The head of the 2 ← 0 band of ²⁷Al³⁴S⁻

For the ¹Σ⁺ state of ²⁷Al³⁴S⁻, let ρ = r/(2.109 Å) > 0 be the scaled bond length and z = 1 − 1/ρ. At rotational quantum number J, in cm⁻¹,

H_J = 0.252(−d²/dρ² + J(J + 1)/ρ²) + V, V = 312400z² − 298000z³ − 327000z⁴ − 248000z⁵ + 11000000z⁶.

The constant B = 0.252 belongs to the reduced mass 15.037 u. V was fitted to CCSD(T)/def2-TZVPPD energies from 1.88 to 2.45 Å (rms error 2 cm⁻¹ about its unrounded minimum) and made to keep a single well outside that range; the rounded numbers define H_J.

Its eigenvalues are E(v, J), v = 0, 1, …. The R branch has lines R(J) = E(2, J + 1) − E(0, J). Find a J at which they stop rising and turn back, and prove it. All claims are about this model, not about experiment.

Bounds, including derived ones, are rounded outwards (lower ones down, upper ones up). Widths come from the rounded bounds, not all of which are printed.

An uncertified grid solution has rotational constants B₀ = 0.251335 and B₂ = 0.248663. With m = J + 1 the lines are then near 1108.80 + 0.499998m − 0.002672m², highest at J ≈ 92.6. The centrifugal term −4Dm³, with D = 0.252²/312400 = 2.03×10⁻⁷, moves this to 88.9, and the grid's own lines peak at J = 88. A proof needs opposite signs for

R(88) − R(87) = E(2, 89) − E(2, 88) − E(0, 88) + E(0, 87),
R(89) − R(88) = E(2, 90) − E(2, 89) − E(0, 89) + E(0, 88).

Upper bounds alone decide neither. Sharp lower bounds up to v = 2 need a rough one on v = 3. Sturm's theorem gives V ≥ 254000z² on z < 1. This Kratzer potential has the exact levels 254000·(1 − g/n²), with g = 254000/0.252 = 1007936.51 and n = v + ½ + √(g + (J + ½)²). Hence E(3, 87) ≥ 3656.7 (n = 1011.266222), E(3, 88) ≥ 3699.9 (n = 1011.353540), E(3, 89) ≥ 3743.6 (n = 1011.441843) and E(3, 90) ≥ 3787.8 (n = 1011.531129).

At J = 89, the 3 functions ρ^(1099.3 + k) exp(−1087ρ), k = 0, 1, 2, have Ritz values θ = 2280.157, 2826.160, 3367.771, rounded up. The residuals (H − θᵢ)φᵢ of the Ritz vectors have the Gram matrix

G ≈ [51.376, −13.168, 3.0079; −13.168, 205.64, −50.035; 3.0079, −50.035, 499.23].

The distances to 3743.6 are d = 1463.4, 917.44, 375.83. Lehmann's lower bounds are the eigenvalues of the matrix form of Temple's formula,

θᵢδᵢⱼ − Gᵢⱼ/√(dᵢdⱼ) ≈ [2280.121, 0.011, −0.004; 0.011, 2825.935, 0.085; −0.004, 0.085, 3366.442],

namely E(0, 89) ≥ 2280.120, E(1, 89) ≥ 2825.935 and E(2, 89) ≥ 3366.442.

The table's first two rows take their upper bounds from ρ^1099.3 to ρ^1101.3, times exp(−1087ρ), and each later row adds one power at either end. Widths of enclosures are relative to 2B = 0.504, the spacing of lines near the band's origin. Bounds that are not printed are kept to 7 decimals. Lehmann's times leave out optimizing the Kratzer potential and the exponents.

lower bounds | width of E(0, 89) | width of E(2, 89) | R(88) − R(87) | R(89) − R(88) | time
Kratzer | 5490% | 23700% | [−148, 148] | [−148, 148] | 300 ms
Lehmann, 3 functions | 7.3% | 264% | [−1.4, 1.4] | [−1.4, 1.4] | 20 ms
Lehmann, 5 functions | 0.0021% | 258% | [−1.3, 1.4] | [−1.3, 1.4] | 30 ms
Lehmann, 7 functions | 4.0×10⁻⁵% | 0.18% | [0.0044, 0.0063] | [−0.0015, 0.0004] | 30 ms
Lehmann, 9 functions | 2.0×10⁻⁵% | 0.0058% | [0.005296, 0.005352] | [−0.000577, −0.000514] | 30 ms
Lehmann, 11 functions | 2.0×10⁻⁵% | 4.0×10⁻⁵% | [0.0053253, 0.0053260] | [−0.0005446, −0.0005439] | 50 ms

Both signs are first decided with 9 functions. The last row gives

J | E(0, J) | E(2, J + 1) | R(J)
87 | [2192.2814996, 2192.2814997] | [3323.7789467, 3323.7789470] | [1131.4974470, 1131.4974474]
88 | [2235.9616057, 2235.9616058] | [3367.4643785, 3367.4643787] | [1131.5027727, 1131.5027730]
89 | [2280.1252519, 2280.1252520] | [3411.6274804, 3411.6274807] | [1131.5022284, 1131.5022288]

So the R branch of ²⁷Al³⁴S⁻ turns back at J = 88, about 22.7 cm⁻¹ above the band's origin. The rigid estimate 92.6 is 5 lines too late, and the corrected one, 88.9, is 1 line too late.

Gaps and ratios use the printed bounds unless stated. Intermediate decimals and uncertified values are each rounded from full precision.